Three-index conditions on a few orbitals: H₃GeBH, (5e, 6o)

The model geometry is Cs, with these bond lengths in Å: B–Ge 2.04; B–H1 1.20; Ge–H2 1.54; Ge–H3, Ge–H4 1.54. Angles: H2–Ge–B 116°, H3–Ge–B 109°, H1–B–Ge 138°. Dihedrals: H3–Ge–B–H1 122°, H2–Ge–B–H1 0°. H is the Coulomb Hamiltonian of 5 electrons in the 6 natural orbitals of a ²A′ CASSCF/def2-SVP solution, with 18 inner orbitals (13 a′, 5 a″) kept full. This finite model is defined by its integrals in double precision, and its lower bounds say nothing about the continuum.

Orbitals (Cs labels; main atomic weights):
1 (a′): σ(Ge–H2); H2 1s 47%, Ge 4p 31%
2 (a′): σ(B–Ge); Ge 4p 38%, B 2s 26%, B 2p 24%
3 (a′): on B; B 2p 81%, B 2s 13%
4 (a′): σ*(Ge–H2); H2 1s 37%, Ge 4p 25%, Ge 4s 24%
5 (a″): mixed; B 2p 61%, H3/H4 1s 8%, non-valence 25%
6 (a′): σ*(B–Ge); Ge 4p 46%, B 2s 19%

The determinant Φ with occupations |221000⟩ and unpaired spins up lies at −2101.9955 hartree. E is H's lowest doublet eigenvalue, in millihartree (mEh) from there, and −E will be called the correlation energy. On which orbitals must T1 and T2′ be imposed to mend the DQG lower bound?

Energy bounds are rounded outwards (lower ones down, upper ones up). The gaps and percentages that follow come from the printed numbers.

⟨H⟩ is linear in the one- and two-electron density matrices (the moments), so its minimum under conditions that every state obeys is a lower bound, here certified in interval arithmetic. The minimizing moments are called the optimum. With annihilators a, occupations n = a†a and their total N, ⟨B†B⟩ ≥ 0 for any linear combination B of monomials aa (D), a†a† (Q) or a†a (G). For aaa (T1) or a†aa (T2), the three-electron terms cancel in ⟨B†B + BB†⟩ ≥ 0. T2′ is ⟨B†B + CC†⟩ ≥ 0, where C is of type a†aa and B adds single annihilators to it. With S_z = S = 1/2, the sum rules are ⟨X(N↑ − 3)⟩ = ⟨X(N↓ − 2)⟩ = ⟨XS₊⟩ = 0 for X = 1 or a†a.

Full CI (115 ²A′ functions) gives a state Ψ with the leading weights |221000⟩ 0.973, |201020⟩ 0.0072, |021200⟩ 0.0067, |201002⟩ 0.0041, |111101⟩ 0.0015, |111200⟩ 0.0011 and occupations 1.979, 1.968, 1.000, 0.023, 0.017, 0.014. Ψ proves E ≤ −32.5605 and is numerically exact, so a lower bound's gap to that is its own slack. DQG gives E ≥ −33.666 in 0.5 s, a gap of 1.1055 mEh, or 3.4% of the correlation energy.

Restricted to k orbitals, T1 and T2′ are matrices with one row for each operator, or C(2k,3) + 2k C(2k,2) + 2k rows. The DQG optimum, with (uncertified) occupations 1.978, 1.967, 1.000, 0.023, 0.018, 0.015, violates them by over 10⁻⁵ on 6 of the 15 pairs, 18 of the 20 triples and 15 of the 15 quadruples of orbitals. An eigenvalue is the least value of a condition's mean square over B with coefficients of norm 1. Each line below adds the conditions on one of the most violated sets to DQG, or on all sets of a size at once, as separate matrices.
orbitals | rows | lowest eigenvalue | E ≥ | DQG gap closed
{4,5} | 32 | −0.00056 | −33.664 | 0.2%
{1,5} | 32 | −0.00050 | −33.665 | 0.1%
{1,5,6} | 116 | −0.0011 | −33.662 | 0.4%
{1,4,6} | 116 | −0.0011 | −33.597 | 6.2%
{2,4,5} | 116 | −0.00092 | −33.655 | 1.0%
{1,2,3,4} | 288 | −0.0016 | −33.431 | 21%
{1,3,4,6} | 288 | −0.0016 | −33.398 | 24%
{1,2,4,6} | 288 | −0.0015 | −33.430 | 21%
{3,4,5,6} | 288 | −0.0013 | −33.584 | 7.4%
all pairs | 480 | – | −33.661 | 0.5%
all triples | 2320 | – | −33.520 | 13%
all quadruples | 4320 | – | −33.083 | 53%

Now grow the best of those quadruples, 1 [σ(Ge–H2)], 3 [on B], 4 [σ*(Ge–H2)] and 6 [σ*(B–Ge)], by adding each time the orbital that exposes the lowest eigenvalue. The DQG optimum violates T1 on the set. Take B₁ = a₆↓a₆↑a₁↓, B₂ = a₆↑a₃↓a₁↓, B₃ = a₆↑a₄↓a₁↓ and B₄ = a₄↓a₄↑a₁↓ (braces are anticommutators).
rounded mean of | Ψ | DQG
{B₁†, B₁} = n₁↓n₆↑n₆↓ + (1−n₁↓)(1−n₆↑)(1−n₆↓) = 1 − n₁↓ − n₆↑ − n₆↓ + n₁↓n₆↑ + n₁↓n₆↓ + n₆↑n₆↓ | 0.01320 | 0.01267
{B₂†, B₂} = n₁↓n₃↓n₆↑ + (1−n₁↓)(1−n₃↓)(1−n₆↑) | 0.00942 | 0.00882
{B₃†, B₃} = n₁↓n₄↓n₆↑ + (1−n₁↓)(1−n₄↓)(1−n₆↑) | 0.00293 | 0.00237
{B₄†, B₄} = n₁↓n₄↑n₄↓ + (1−n₁↓)(1−n₄↑)(1−n₄↓) | 0.00215 | 0.00139
{B₁†, B₂} = −[n₁↓n₆↑ − (1−n₁↓)(1−n₆↑)]a†₆↓a₃↓ = (1 − n₁↓ − n₆↑)a†₆↓a₃↓ | 0.00085 | 0.00084
{B₁†, B₃} = −[n₁↓n₆↑ − (1−n₁↓)(1−n₆↑)]a†₆↓a₄↓ = (1 − n₁↓ − n₆↑)a†₆↓a₄↓ | 0.00355 | 0.00292
{B₁†, B₄} = [n₁↓ + (1−n₁↓)]a†₆↑a†₆↓a₄↓a₄↑ = a†₆↑a†₆↓a₄↓a₄↑ | 0.00229 | 0.00310
{B₂†, B₃} = [n₁↓n₆↑ − (1−n₁↓)(1−n₆↑)]a†₃↓a₄↓ = −(1 − n₁↓ − n₆↑)a†₃↓a₄↓ | −0.00215 | −0.00261
{B₂†, B₄} = [n₁↓ + (1−n₁↓)]a†₃↓a†₆↑a₄↓a₄↑ = a†₃↓a†₆↑a₄↓a₄↑ | −0.00065 | −0.00027
{B₃†, B₄} = −[n₁↓n₄↓ − (1−n₁↓)(1−n₄↓)]a†₆↑a₄↑ = (1 − n₁↓ − n₄↓)a†₆↑a₄↑ | 0.00028 | −0.00002
For B = 2B₁ − B₂ − 4B₃ − 4B₄, the last column gives ⟨B†B + BB†⟩ = 4×0.01267 + 0.00882 + 16×0.00237 + 16×0.00139 − 4×0.00084 − 16×0.00292 − 16×0.00310 − 8×0.00261 − 8×0.00027 − 32×0.00002 = −0.00370, against 0.03322 in Ψ.
The DQG optimum violates T2′ on the set. Take B₁ = a†₄↓a₆↑a₁↓, B₂ = a†₆↓a₆↑a₁↓ and B₃ = a†₆↓a₄↑a₁↓.
rounded mean of | Ψ | DQG
{B₁†, B₁} = n₁↓(1−n₄↓)n₆↑ + (1−n₁↓)n₄↓(1−n₆↑) = n₄↓ − n₁↓n₄↓ + n₁↓n₆↑ − n₄↓n₆↑ | 0.01283 | 0.01250
{B₂†, B₂} = n₁↓n₆↑(1−n₆↓) + (1−n₁↓)(1−n₆↑)n₆↓ | 0.00256 | 0.00220
{B₃†, B₃} = n₁↓n₄↑(1−n₆↓) + (1−n₁↓)(1−n₄↑)n₆↓ | 0.00198 | 0.00078
{B₁†, B₂} = −[n₁↓n₆↑ − (1−n₁↓)(1−n₆↑)]a†₆↓a₄↓ = (1 − n₁↓ − n₆↑)a†₆↓a₄↓ | 0.00355 | 0.00292
{B₁†, B₃} = −[n₁↓ + (1−n₁↓)]a†₆↑a†₆↓a₄↓a₄↑ = −a†₆↑a†₆↓a₄↓a₄↑ | −0.00229 | −0.00310
{B₂†, B₃} = [n₁↓(1−n₆↓) − (1−n₁↓)n₆↓]a†₆↑a₄↑ = (n₁↓ − n₆↓)a†₆↑a₄↑ | −0.00006 | 0.00042
For B = B₁ − B₂ + 2B₃, the last column gives ⟨B†B + BB†⟩ = 0.01250 + 0.00220 + 4×0.00078 − 2×0.00292 − 4×0.00310 − 4×0.00042 = −0.00210, against 0.00729 in Ψ. With 288 rows on {1,3,4,6} (0.9 s), E ≥ −33.398: 24% of the DQG gap is closed.

Adding orbital 2 or 5 would expose an eigenvalue of −0.0029 or −0.0013, so 2 [σ(B–Ge)] is next. The previous optimum violates T1 on the enlarged set. Take B₁ = a₄↓a₃↑a₁↑ and B₂ = a₄↓a₂↑a₁↑.
rounded mean of | Ψ | optimum
{B₁†, B₁} = n₁↑n₃↑n₄↓ + (1−n₁↑)(1−n₃↑)(1−n₄↓) = 1 − n₁↑ − n₃↑ − n₄↓ + n₁↑n₃↑ + n₁↑n₄↓ + n₃↑n₄↓ | 0.00220 | 0.00159
{B₂†, B₂} = n₁↑n₂↑n₄↓ + (1−n₁↑)(1−n₂↑)(1−n₄↓) | 0.00058 | 0.00014
{B₁†, B₂} = [n₁↑n₄↓ − (1−n₁↑)(1−n₄↓)]a†₃↑a₂↑ = −(1 − n₁↑ − n₄↓)a†₃↑a₂↑ | 0.00096 | 0.00079
In the last column the cross term's size exceeds the Cauchy–Schwarz limit √(0.00159×0.00014) = 0.00047. For B = B₁ − 2B₂, ⟨B†B + BB†⟩ = 0.00159 + 4×0.00014 − 4×0.00079 = −0.00101, against 0.00068 in Ψ.
The previous optimum violates T2′ on the enlarged set. Take B₁ = a†₄↓a₆↑a₂↑, B₂ = a†₃↓a₄↑a₁↑ and B₃ = a†₃↓a₆↑a₂↑, with {B₁†, B₂} = 0.
rounded mean of | Ψ | optimum
{B₁†, B₁} = n₂↑(1−n₄↓)n₆↑ + (1−n₂↑)n₄↓(1−n₆↑) = n₄↓ − n₂↑n₄↓ + n₂↑n₆↑ − n₄↓n₆↑ | 0.00233 | 0.00315
{B₂†, B₂} = n₁↑(1−n₃↓)n₄↑ + (1−n₁↑)n₃↓(1−n₄↑) | 0.00299 | 0.00227
{B₃†, B₃} = n₂↑(1−n₃↓)n₆↑ + (1−n₂↑)n₃↓(1−n₆↑) | 0.00131 | 0.00076
{B₁†, B₃} = −[n₂↑n₆↑ − (1−n₂↑)(1−n₆↑)]a†₃↓a₄↓ = (1 − n₂↑ − n₆↑)a†₃↓a₄↓ | 0.00047 | 0.00106
{B₂†, B₃} = [(1−n₃↓) + n₃↓]a†₁↑a†₄↑a₆↑a₂↑ = a†₁↑a†₄↑a₆↑a₂↑ | −0.00140 | −0.00142
For B = B₁ − B₂ − 2B₃, the last column gives ⟨B†B + BB†⟩ = 0.00315 + 0.00227 + 4×0.00076 − 4×0.00106 − 4×0.00142 = −0.00146, against 0.00308 in Ψ. With 580 rows on {1,2,3,4,6} (2.8 s), E ≥ −32.6012: 96% of the DQG gap is closed.

Orbital 5 [mixed] comes last. The previous optimum violates T2′ on the enlarged set. Take B₁ = n₅↑a₄↑, B₂ = n₅↓a₄↑ and B₃ = a†₅↓a₅↑a₂↓.
rounded mean of | Ψ | optimum
{B₁†, B₁} = n₄↑n₅↑ + (1−n₄↑)n₅↑ = n₅↑ | 0.008249 | 0.008391
{B₂†, B₂} = n₄↑n₅↓ + (1−n₄↑)n₅↓ | 0.008249 | 0.008303
{B₃†, B₃} = n₂↓n₅↑(1−n₅↓) + (1−n₂↓)(1−n₅↑)n₅↓ | 0.000000 | 0.000075
{B₁†, B₂} = n₄↑n₅↑n₅↓ + (1−n₄↑)n₅↑n₅↓ = n₅↑n₅↓ | 0.008249 | 0.008294
{B₁†, B₃} = a†₅↓a₅↑a₂↓a†₄↑a†₅↑a₅↑ = −a†₄↑a†₅↓a₅↑a₂↓ | 0.000000 | −0.000085
{B₂†, B₃} = a†₄↑a†₅↓a₅↓a†₅↓a₅↑a₂↓ = a†₄↑a†₅↓a₅↑a₂↓ | 0.000000 | 0.000085
For B = B₁ − B₂ + B₃, the last column gives ⟨B†B + BB†⟩ = 0.008391 + 0.008303 + 0.000075 − 2×0.008294 − 2×0.000085 − 2×0.000085 = −0.000159, against 0.000000 in Ψ. With 1,024 rows on {1,2,3,4,5,6} (4.7 s), E ≥ −32.5627: 99.8% of the DQG gap is closed, and 0.0022 mEh (0.0068% of the correlation energy) is left.

Leaving one orbital out loses part of the full gain, from DQG to T1 and T2′ on all orbitals:
orbital | occupation in Ψ | E ≥ | share of the full gain lost
1 [σ(Ge–H2)] | 1.979 | −33.232 | 61%
2 [σ(B–Ge)] | 1.968 | −33.297 | 67%
3 [on B] | 1.000 | −33.126 | 51%
4 [σ*(Ge–H2)] | 0.023 | −33.340 | 70%
5 [mixed] | 0.017 | −32.6012 | 3.5%
6 [σ*(B–Ge)] | 0.014 | −33.311 | 68%

So 5 of the 6 orbitals, with 57% of the rows, bring 97% of what all 6 gain.